Density-matrix conditions for a star with 3 arms in the extended Hubbard model

The four sites have one orbital each, and the three bonds are 1–2, 1–3 and 1–4. The Hamiltonian is H = −t Σ hᵢⱼ + U Σ nᵢ↑nᵢ↓ + V Σ (nᵢ − 1)(nⱼ − 1), where hᵢⱼ = Σσ (c†ᵢσ cⱼσ + h.c.) hops along a bond. Here t = 1, U = 6 and V = 1.5 on the bonds, so energies are in units of t.

We bound E₀, the lowest energy of this finite lattice model with four electrons and any spin, by minimizing ⟨H⟩ under conditions that every two-electron density matrix obeys. The dual solutions are verified in interval arithmetic.

Bounds are rounded outwards (lower ones down, upper ones up). Gaps, gains and their percentages come from the printed numbers, and those marked ≤ are rounded up.

The one-electron levels are ±1.732 and 0 (twice), so four free electrons leave an open shell, with two in the two orbitals at 0. The best determinant found, with Sᶻ = 1, gives E₀ ≤ −1.2445 and a numerical eigenvector of spin 1 over 36 determinants gives E₀ ≤ −1.4716, a correlation energy of 0.2271.

Averaged over spin rotations and the six permutations of the sites that preserve H, the one- and two-electron density matrices have 25 distinct entries, which fix ⟨H⟩ and are tied by ⟨Σnᵢ⟩ = 4 and ⟨c†c(Σnᵢ − 4)⟩ = 0. Condition D asks for ⟨A†A⟩ ≥ 0 for every combination A of products cc, which gives blocks of 10 singlet and 6 triplet pairs. Alone, it lets all 6 electron pairs take the ground state of two electrons with the one-body terms divided by 3, after the products of charges are expanded. That energy is at least −1.5262 for a singlet and −1.3792 for a triplet, so E₀ ≥ 4.5 + 6×(−1.5262) = −4.6572. This puts 3.25 electrons in one orbital.

Q does the same for c†c†, and G for c†c less a constant, with 16 charge and 16 spin operators. T1 and T2 ask for ⟨A†A + AA†⟩ ≥ 0 with A made of ccc or of c†cc, in which three-electron terms cancel; T2 has 64 spin-½ and 24 spin-3/2 operators. Symmetry splits the blocks further.

conditions | largest block | seconds | E₀ ≥ | gap/correlation energy
DQ | 7 | 0.02 | −1.762 | 128%
DG | 10 | 0.03 | −1.594 | 54%
DQG | 10 | 0.04 | −1.5708 | 44%
DQG + T1 | 11 | 0.05 | −1.5259 | 24%
DQG + T2 terms within a bond | 15 | 0.06 | −1.5309 | 26%
DQG + T2 terms on any two sites | 24 | 0.07 | −1.5108 | 17%
DQG + T1 + T2 | 36 | 0.1 | −1.4721 | 0.22%

The optima found violate the missing conditions by these lowest eigenvalues, for A with a unit vector of coefficients over distinct products of spin orbitals.

optimum | Q (singlet, triplet) | G (charge, spin) | T1 (spin ½, 3/2) | T2 (spin ½, 3/2)
D | −0.80, −0.80 | −0.84, −3.2 | −0.97, −0.97 | −3.2, −3.2
DQ | imposed | −0.026, −0.081 | −0.013, −0.074 | −0.087, −0.15
DG | −0.047, ≥ 0 | imposed | −0.064, −0.033 | −0.082, −0.061
DQG | imposed | imposed | −0.020, −0.036 | −0.048, −0.073
DQG + T1 | imposed | imposed | imposed | −0.013, −0.0061

A most violated T2 operator at the DQG optimum has 0%, 10% and 90% of its weight on one, two and three sites. Of the 0.0987 that T1 and T2 gain together, T1 alone brings 45% and T2 within bonds 40%. Taking one block out of DQG lowers its unrounded bound by 0.186 for G's spin block, 0.024 for G's charge block, 0.022 for D's singlets and 0.022 for Q's singlets, and by under 0.001 for D's triplets or Q's triplets. Some of the uncertified optimal moments compare with the symmetry-averaged trial state's as follows.

moment | DQ | DQG | all five | trial state
⟨n₁↑n₁↓⟩ | 0.084 | 0.098 | 0.106 | 0.105
⟨n₂↑n₂↓⟩ | 0.037 | 0.039 | 0.041 | 0.040
⟨h₁₂⟩ | 0.890 | 0.857 | 0.841 | 0.835
⟨S₁·S₂⟩ | −0.464 | −0.367 | −0.325 | −0.322
natural occupation 1 | 1.771 | 1.742 | 1.729 | 1.723
natural occupation 2 | 1.000 | 1.000 | 0.999 | 1.000
natural occupation 3 | 1.000 | 1.000 | 0.999 | 1.000
natural occupation 4 | 0.229 | 0.258 | 0.273 | 0.277

As the electron number N varies, the first three rungs give these lower bounds.

N | best determinant | trial spin | E₀ ≤ | DQ | DG | DQG | last gap/correlation energy
2 | −2.29759 | 0 | −2.62299 | −2.62300 | −2.62300 | −2.62300 | ≤0.01%
3 | −2.133 | 1/2 | −2.397 | −2.726 | −2.513 | −2.513 | 44%
4 | −1.2445 | 1 | −1.4716 | −1.762 | −1.594 | −1.5708 | 44%
5 | 3.867 | 1/2 | 3.603 | 3.274 | 2.417 | 3.487 | 44%
6 | 9.70241 | 0 | 9.37701 | 9.37700 | 8.632 | 9.37700 | ≤0.01%